Testing the harmonic approximation for a quadratic-plus-quartic potential in three dimensions

(a) A particle in three dimensions has H = −∇² + V with V = r⁴/4 + r²/4 (ħ²/2m = 1). E₀ is its lowest energy. Let C be the estimate of E₀ from the harmonic approximation at the minimum of V. Prove or refute the claim E₀ ≥ C.
(b) As in (a), with V = r⁴/4 + r²/2.
(c) As in (a), with V = r⁴/4 + 9r².

Bounds are rounded outwards (lower ones down, upper ones up), and in the proof C is rounded towards E₀. Gaps and percentages come from the rounded numbers as printed.

(a) The ground state has no node, so work among radial states. Here ∇²ψ = ψ″ + 2ψ′/r, with weight r².

V is least at r = 0, where V ≈ (1/4)r², a 3-dimensional oscillator. So C = 3(1/2) = 3/2 = 1.5.

For real W(r), integrating ‖ψ′ + Wψ‖² by parts gives H = A†A + U, with A = d/dr + W and U = V + div W − W², where div W = W′ + 2W/r (it is enough to treat ψ that vanish near r = 0). As A†A ≥ 0, E₀ ≥ inf U, and a number lies under U if the difference can be written with no negative term. With W = ar, U = r⁴/4 + (1/4 − a²)r² + 3a, and inf U is largest near a = 1.00. For W = r,
  div W = 3 and W² = r²
  U = r⁴/4 − 3r²/4 + 3
  U − 39/16 = r⁴/4 − 3r²/4 + 9/16 = (1/4)(r² − 3/2)² ≥ 0
so E₀ ≥ 39/16 = 2.4375. That exceeds C, so the claim is true here.

Upper bound. The mean energy of any trial state is at least E₀. The state ψ = e^(−ar²/2) has ⟨rⁿ⁺²⟩/⟨rⁿ⟩ = (n + 3)/(2a), and kinetic energy 3a/2. So ⟨H⟩ = 3a/2 + 15/(16a²) + 3/(8a), which has a minimum near a = 1.15, and a = 6/5 gives E₀ ≤ 9/5 + 125/192 + 5/16 = 2653/960 < 2.7636.

A more flexible state does better. Take ψ = (1 + 3r²/10)φ with φ = e^(−3r²/4), so that ψ′/φ = −9r³/20 − 9r/10. Averaging over the normalized φ², ⟨rⁿ⁺²⟩/⟨rⁿ⟩ = (n + 3)/3, so ⟨r²⟩ = 1, ⟨r⁴⟩ = 5/3, ⟨r⁶⟩ = 35/9 and ⟨r⁸⟩ = 35/3. Then
  norm = ⟨9r⁴/100 + 3r²/5 + 1⟩ = 3/20 + 3/5 + 1 = 7/4
  kinetic = ⟨81r⁶/400 + 81r⁴/100 + 81r²/100⟩ = 63/80 + 27/20 + 81/100 = 1179/400
  potential = ⟨9r⁸/400 + 69r⁶/400 + 2r⁴/5 + r²/4⟩ = 21/80 + 161/240 + 2/3 + 1/4 = 37/20
and E₀ ≤ (1179/400 + 37/20)/(7/4) = 1919/700 < 2.7415.

So 2.4375 ≤ E₀ ≤ 2.7415, a gap of 11% of the zero-point energy. Numerically (uncertified) E₀ ≈ 2.73789. On the same scale the lower bound misses it by 11%, and the upper bounds 2.7636 and 2.7415 by 0.94% and 0.13%. C = 1.5 lies below the numerical E₀ by 45% of that scale.

(b) V is least at r = 0, where V ≈ (1/2)r², a 3-dimensional oscillator. So C = 3√(1/2) = 3√2/2 < 2.1214.

With W = ar, U = r⁴/4 + (1/2 − a²)r² + 3a, and inf U is largest near a = 1.09. For W = r,
  div W = 3 and W² = r²
  U = r⁴/4 − r²/2 + 3
  U − 11/4 = r⁴/4 − r²/2 + 1/4 = (1/4)(r² − 1)² ≥ 0
so E₀ ≥ 11/4 = 2.75. That exceeds C, so the claim is true here.

Upper bound. The state ψ = e^(−ar²/2) has ⟨rⁿ⁺²⟩/⟨rⁿ⟩ = (n + 3)/(2a), and kinetic energy 3a/2. So ⟨H⟩ = 3a/2 + 15/(16a²) + 3/(4a), which has a minimum near a = 1.23, and a = 5/4 gives E₀ ≤ 15/8 + 3/5 + 3/5 = 123/40 = 3.075.

A more flexible state does better. Take ψ = (1 + r²/2)φ with φ = e^(−7r²/8), so that ψ′/φ = −7r³/8 − 3r/4. Averaging over the normalized φ², ⟨rⁿ⁺²⟩/⟨rⁿ⟩ = 2(n + 3)/7, so ⟨r²⟩ = 6/7, ⟨r⁴⟩ = 60/49, ⟨r⁶⟩ = 120/49 and ⟨r⁸⟩ = 2160/343. Then
  norm = ⟨r⁴/4 + r² + 1⟩ = 15/49 + 6/7 + 1 = 106/49
  kinetic = ⟨49r⁶/64 + 21r⁴/16 + 9r²/16⟩ = 15/8 + 45/28 + 27/56 = 111/28
  potential = ⟨r⁸/16 + 3r⁶/8 + 3r⁴/4 + r²/2⟩ = 135/343 + 45/49 + 45/49 + 3/7 = 912/343
and E₀ ≤ (111/28 + 912/343)/(106/49) = 9087/2968 < 3.0617.

So 2.7500 ≤ E₀ ≤ 3.0617, a gap of 10% of the zero-point energy. Numerically (uncertified) E₀ ≈ 3.05795. On the same scale the lower bound misses it by 10%, and the upper bounds 3.0750 and 3.0617 by 0.56% and 0.12%. C ≈ 2.12132 lies below the numerical E₀ by 31% of that scale.

(c) V is least at r = 0, where V ≈ 9r², a 3-dimensional oscillator. So C = 3·3 = 9.

With W = ar, U = r⁴/4 + (9 − a²)r² + 3a, and inf U is largest near a = 3.04. For W = 49r/16,
  div W = 147/16 and W² = 2401r²/256
  U = r⁴/4 − 97r²/256 + 147/16
  U − 3611/400 = r⁴/4 − 97r²/256 + 4/25 = (1/4)(r² − 4/5)² + 27r²/1280 ≥ 0
so E₀ ≥ 3611/400 = 9.0275. That exceeds C, so the claim is true here.

Upper bound. The state ψ = e^(−ar²/2) has ⟨rⁿ⁺²⟩/⟨rⁿ⟩ = (n + 3)/(2a), and kinetic energy 3a/2. So ⟨H⟩ = 3a/2 + 15/(16a²) + 27/(2a), which has a minimum near a = 3.07, and a = 31/10 gives E₀ ≤ 93/20 + 375/3844 + 135/31 = 43737/4805 < 9.1024.

So 9.0275 ≤ E₀ ≤ 9.1024, a gap of 0.82% of the zero-point energy. Numerically (uncertified) E₀ ≈ 9.10165. On the same scale the lower bound misses it by 0.81%, and the upper by 0.0082%. C = 9 lies below the numerical E₀ by 1.1% of that scale.